Rydberg blockade on a 24-site fragment of the face-centred cubic lattice, at detuning Δ = 1

Among 24 atoms, the blockaded pairs are 1–3, 1–4, 1–5, 1–6, 2–7, 2–8, 2–9, 2–10, 3–4, 3–5, 3–11, 4–6, 4–11, 5–6, 5–7, 5–11, 5–12, 6–8, 6–11, 6–13, 7–8, 7–9, 7–12, 7–14, 8–10, 8–13, 8–14, 9–10, 9–14, 10–14, 11–16, 11–18, 12–15, 12–16, 12–17, 12–19, 13–18, 13–20, 13–21, 13–22, 14–19, 14–21, 15–16, 15–17, 15–23, 16–18, 16–19, 16–23, 17–19, 17–23, 18–20, 18–21, 18–24, 19–21, 19–23, 20–22, 20–24, 21–22, 21–24, 22–24. No such pair may be doubly excited. In units of half the Rabi frequency, H = −Σ σˣᵢ − Δk on the allowed configurations, where k counts excited atoms and Δ = 1. Bound the lowest energy E₀.

Bounds, including those on Hψ/ψ, ⟨k⟩ and the cliques' levels, are rounded outwards (lower ones down, upper ones up). Widths come from the printed bounds.

Keeping the blockade only inside the cliques {1,3,4}, {2,8,10}, {5,6,11}, {7,9,14}, {12,16,19}, {13,18,21}, {15,17,23}, {20,22,24} enlarges the space, which can only lower the energy. Each clique is then a superatom whose drive grows as √size, with lowest level −(1 + √(1 + 4×3))/2 > −2.303, so E₀ ≥ −8×2.303 = −18.424.

Off-diagonal elements are ≤ 0, so E₀ ≥ min Hψ/ψ for any ψ > 0 (Barta). The N(k) configurations with k excitations leave at most F(k) atoms free to be excited. Take ψ = 0.77ᵏ. Then Hψ/ψ (last column) is lowest for an excited set that leaves the most free:
k | N | such a set | its free atoms | F | −k/0.77 − k − 0.77F ≥
0 | 1 | {} | {1…24} | 24 | −18.48
1 | 24 | {1} | {2,7…24} | 19 | −16.93
2 | 216 | {1,11} | {2,7,8,9,10,12,13,14,15,17,19…24} | 16 | −16.92
3 | 920 | {1,7,10} | {11,13,15…24} | 12 | −16.14
4 | 1926 | {1,11,12,23} | {2,8,9,10,13,14,20,21,22,24} | 10 | −16.9
5 | 1896 | {1,2,11,12,23} | {13,14,20,21,22,24} | 6 | −16.12
6 | 872 | {1,2,11,12,14,23} | {13,20,22,24} | 4 | −16.88
7 | 168 | {1,2,11,12,13,14,23} | {24} | 1 | −16.87
8 | 9 | {1,2,11,12,13,14,23,24} | {} | 0 | −18.39
So this ψ gives E₀ ≥ −18.48. From above, ψ = 0.75ᵏ weights the rows by N×0.5625ᵏ ≈ 1, 13.5, 68.3, 164, 193, 107, 27.6, 2.99, 0.0902. The unrounded weights give ⟨k⟩ ≥ 3.699, so E₀ ≤ −(1 + 2/0.75)⟨k⟩ ≤ −13.56.

Now let ψ be any function of k. Barta gives E₀ ≥ −16.57 if every ratio r(k) = ψ(k+1)/ψ(k) has F(k)r(k) ≤ 16.57 − k − k/r(k−1). Rounding each down:
  r(0) = 16.57/24 → 0.69
  r(1) = (16.57 − 1 − 1/0.69)/19 → 0.743
  r(2) = (16.57 − 2 − 2/0.743)/16 → 0.742
  r(3) = (16.57 − 3 − 3/0.742)/12 → 0.793
  r(4) = (16.57 − 4 − 4/0.793)/10 → 0.752
  r(5) = (16.57 − 5 − 5/0.752)/6 → 0.82
  r(6) = (16.57 − 6 − 6/0.82)/4 → 0.813
  r(7) = (16.57 − 7 − 7/0.813)/1 → 0.959
and finally 16.57 − 8 − 8/0.959 ≈ 0.23 ≥ 0. This is a tridiagonal eigenproblem with squared off-diagonals (k+1)F(k) = 24, 38, 48, 48, 50, 36, 28, 8. Rayleigh's upper bound replaces F(k) by its mean (k+1)N(k+1)/N(k), giving 24, 2²×216/24 ≈ 36.0, 3²×920/216 ≈ 38.3, 4²×1926/920 ≈ 33.5, 5²×1896/1926 ≈ 24.6, 6²×872/1896 ≈ 16.6, 7²×168/872 ≈ 9.44, 8²×9/168 ≈ 3.43.

Barta's and Rayleigh's bounds, each optimized separately, with parameters counted after symmetry and widths relative to the 6.0204 that driving provably gains below −8:
  ψ(k), from the two tridiagonal eigenvalues (8 parameters): [−16.5644, −13.6583], 48%
  a factor per excited atom (2 parameters): [−18.4223, −13.5769], 80%
  × a function of k (9 parameters): [−16.5644, −13.6671], 48%
  × a factor per free atom (11 parameters): [−14.4568, −13.9733], 8.0%
  × second-neighbour pair factors (15 parameters): [−14.3869, −13.9840], 6.7%
  eigenvector (all 6032 configurations): [−14.0205, −14.0204]

Eigenvectors also give E₀ ≥ −13.0345 at Δ = 0.75 and −15.1417 at 1.25. By concavity in Δ, the ground state's ⟨k⟩ lies between 4(14.0204 − 13.0345) = 3.9436 and 4(15.1417 − 14.0204) = 4.4852.